Entropy of a five-state model with exclusions on the square lattice

Each site of the infinite square lattice is in one of the states a, b, c, d, e. Nearest neighbours may not form the pairs cd, ce, dd, de or ee, in either order. All allowed configurations have weight 1. Bound κ = lim Z^(1/N), where Z sums these weights on a rectangle of N sites with free boundaries. The entropy per site is ln κ.

Bounds are rounded outwards (lower ones down, upper ones up). Gaps and percentages come from the printed numbers.

Let λₙ and μₙ be the growth factors of Z per row on an open strip and on a cylinder, with rows of n sites. Building Z column by column instead uses a matrix S that is symmetric, because the weights are mirror symmetric. Rayleigh's principle for S, with half of a strip as trial vector, gives κ^(n−m) ≥ λₙ/λₘ for odd m < n, and tr Sⁿ gives κⁿ ≤ μₙ for even n (Calkin–Wilf).

Each growth factor is the top eigenvalue of a transfer matrix T. Rows equivalent under spatial symmetry, exchanging d with e or exchanging a with b form one class, as do those joined by a slash, which continue alike. Entry (i, j) sums the weights of all rows of class j that can follow one of class i. Rows that are forbidden, or that nothing can follow, are left out.

Strip of 1, on a, c, d: T = [2 1 2; 2 1 0; 2 0 0] has the characteristic factor x³ − 3x² − 4x + 4, so λ₁ ≈ 3.7785.
Strip of 2, on aa/ab, ac, ad, cc: T = [4 4 8 1; 4 4 4 1; 4 2 4 0; 4 4 0 1] has the characteristic factor x³ − 13x² − 4x + 72, so λ₂ ≈ 12.876. Closing it changes nothing, so μ₂ = λ₂.
Strip of 3, on aaa/aab/aba, aac/abc, aad/abd, aca/acb, acc, ada/adb, cac, cad, ccc, dad/dae: T = [8 8 16 4 4 8 2 8 1 8; 8 8 8 4 4 8 2 4 1 0; 8 4 8 4 2 8 0 0 0 0; 8 8 16 4 4 0 2 8 1 8; 8 8 8 4 4 0 2 4 1 0; 8 8 16 0 0 0 2 8 0 8; 8 8 0 4 4 8 2 0 1 0; 8 4 0 4 2 8 0 0 0 0; 8 8 0 4 4 0 2 0 1 0; 8 0 0 4 0 8 0 0 0 0] maps (39, 30, 23, 34, 25, 28, 24, 19, 19, 15) to (1719, 1339, 1026, 1495, 1115, 1240, 1079, 842, 855, 672), so 1495/34 ≤ λ₃ ≤ 855/19. Numerically, λ₃ ≈ 44.373.
Cylinder of 3, on aaa/aab, aac/abc, aad/abd, acc, ccc: T = [8 12 24 6 1; 8 12 16 6 1; 8 8 16 2 0; 8 12 8 6 1; 8 12 0 6 1] has the characteristic factor x³ − 43x² + 96x + 1296, so μ₃ ≈ 39.766.
Strip of 4, on aaaa/aaab/aaba/aabb/abab/abba, aaac/aabc/abac/abbc, aaad/aabd/abad/abbd, aaca/aacb/abca/abcb, aacc/abcc, aada/aadb/abda/abdb, acac/acbc, acad/acbd, acca/accb, accc, adac/adbc, adad/adae/adbd/adbe, caac/cabc, caad/cabd, cacc, ccad, cccc, daad/daae/dabd/dabe: T = [16 16 32 16 8 32 8 16 4 4 16 32 4 16 4 8 1 16; 16 16 16 16 8 32 8 8 4 4 16 16 4 8 4 4 1 0; 16 8 16 16 4 32 4 8 4 2 8 16 0 0 0 0 0 0; 16 16 32 16 8 16 8 16 4 4 8 16 4 16 4 8 1 16; 16 16 16 16 8 16 8 8 4 4 8 0 4 8 4 4 1 0; 16 16 32 8 4 16 4 8 0 0 8 16 4 16 2 4 0 16; 16 16 16 16 8 16 8 8 4 4 8 16 4 8 4 4 1 0; 16 8 16 16 4 16 4 8 4 2 8 16 0 0 0 0 0 0; 16 16 32 16 8 0 8 16 4 4 0 0 4 16 4 8 1 16; 16 16 16 16 8 0 8 8 4 4 0 0 4 8 4 4 1 0; 16 16 16 8 4 16 4 8 0 0 8 16 4 8 2 4 0 0; 16 8 16 8 0 16 4 8 0 0 8 16 0 0 0 0 0 0; 16 16 0 16 8 32 8 0 4 4 16 0 4 0 4 0 1 0; 16 8 0 16 4 32 4 0 4 2 8 0 0 0 0 0 0 0; 16 16 0 16 8 16 8 0 4 4 8 0 4 0 4 0 1 0; 16 8 0 16 4 16 4 0 4 2 8 0 0 0 0 0 0 0; 16 16 0 16 8 0 8 0 4 4 0 0 4 0 4 0 1 0; 16 0 0 16 0 32 0 0 4 0 0 0 0 0 0 0 0 0] maps (51, 40, 31, 43, 33, 35, 35, 27, 36, 27, 29, 23, 31, 24, 26, 20, 21, 18) to (7765, 6125, 4726, 6605, 4965, 5368, 5333, 4166, 5445, 4173, 4392, 3492, 4773, 3646, 3981, 3086, 3189, 2768), so 4965/33 ≤ λ₄ ≤ 4173/27. Numerically, λ₄ ≈ 152.74.
Cylinder of 4, on aaaa/aaab/aabb/abab, aaac/aabc/abac, aaad/aabd/abad, aacc/abcc, acac/acbc, acad/acbd, accc, adad/adae/adbd/adbe, cccc: T = [16 32 64 16 8 32 8 32 1; 16 32 48 16 8 24 8 16 1; 16 24 48 8 4 16 2 16 0; 16 32 32 16 8 16 8 0 1; 16 32 32 16 8 16 8 16 1; 16 24 32 8 4 16 2 16 0; 16 32 16 16 8 8 8 0 1; 16 16 32 0 4 16 0 16 0; 16 32 0 16 8 0 8 0 1] maps (36, 30, 24, 24, 26, 21, 20, 18, 16) to (5088, 4248, 3408, 3408, 3696, 3024, 2856, 2552, 2304), so 5088/36 ≤ μ₄ ≤ 2304/16. Numerically, μ₄ ≈ 142.04.

Each eigenvalue lies between a Rayleigh quotient and the largest ratio (Tv)ᵢ/vᵢ of a positive vector (Collatz–Wielandt), and what follows uses those enclosures unrounded, or the exact values. The table takes the best m, and gives the least gap so far in ln κ over the entropy, Δ ≈ 1.24 per site. The time at n = 5 includes finding μ₅.
n | m | κ ≥ | κ ≤ | gap/Δ | time
2 | 1 | 3.4078 | 3.5884 | 4.2% | <0.01 s
3 | 1 | 3.4269 | – | 3.7% | <0.01 s
4 | 3 | 3.4421 | 3.4523 | 0.24% | 0.02 s
5 | 3 | 3.4424 | – | 0.23% | 0.08 s
6 | 5 | 3.4426 | 3.4438 | 0.028% | 0.4 s
7 | 5 | 3.4426 | – | 0.028% | 0.4 s
8 | 7 | 3.44265 | 3.44283 | 0.0042% | 20 s

Parity matters here: λ₃/λ₂ = 3.4461 exceeds κ and μ₃^(1/3) = 3.413 is below κ.

Altogether 1.236241 ≤ ln κ ≤ 1.236294. Averaging each interaction independently, like Pauling, gives κ ≈ 5 × (17/25)² = 2.3120, whose logarithm lies 32% of Δ below the lower bound.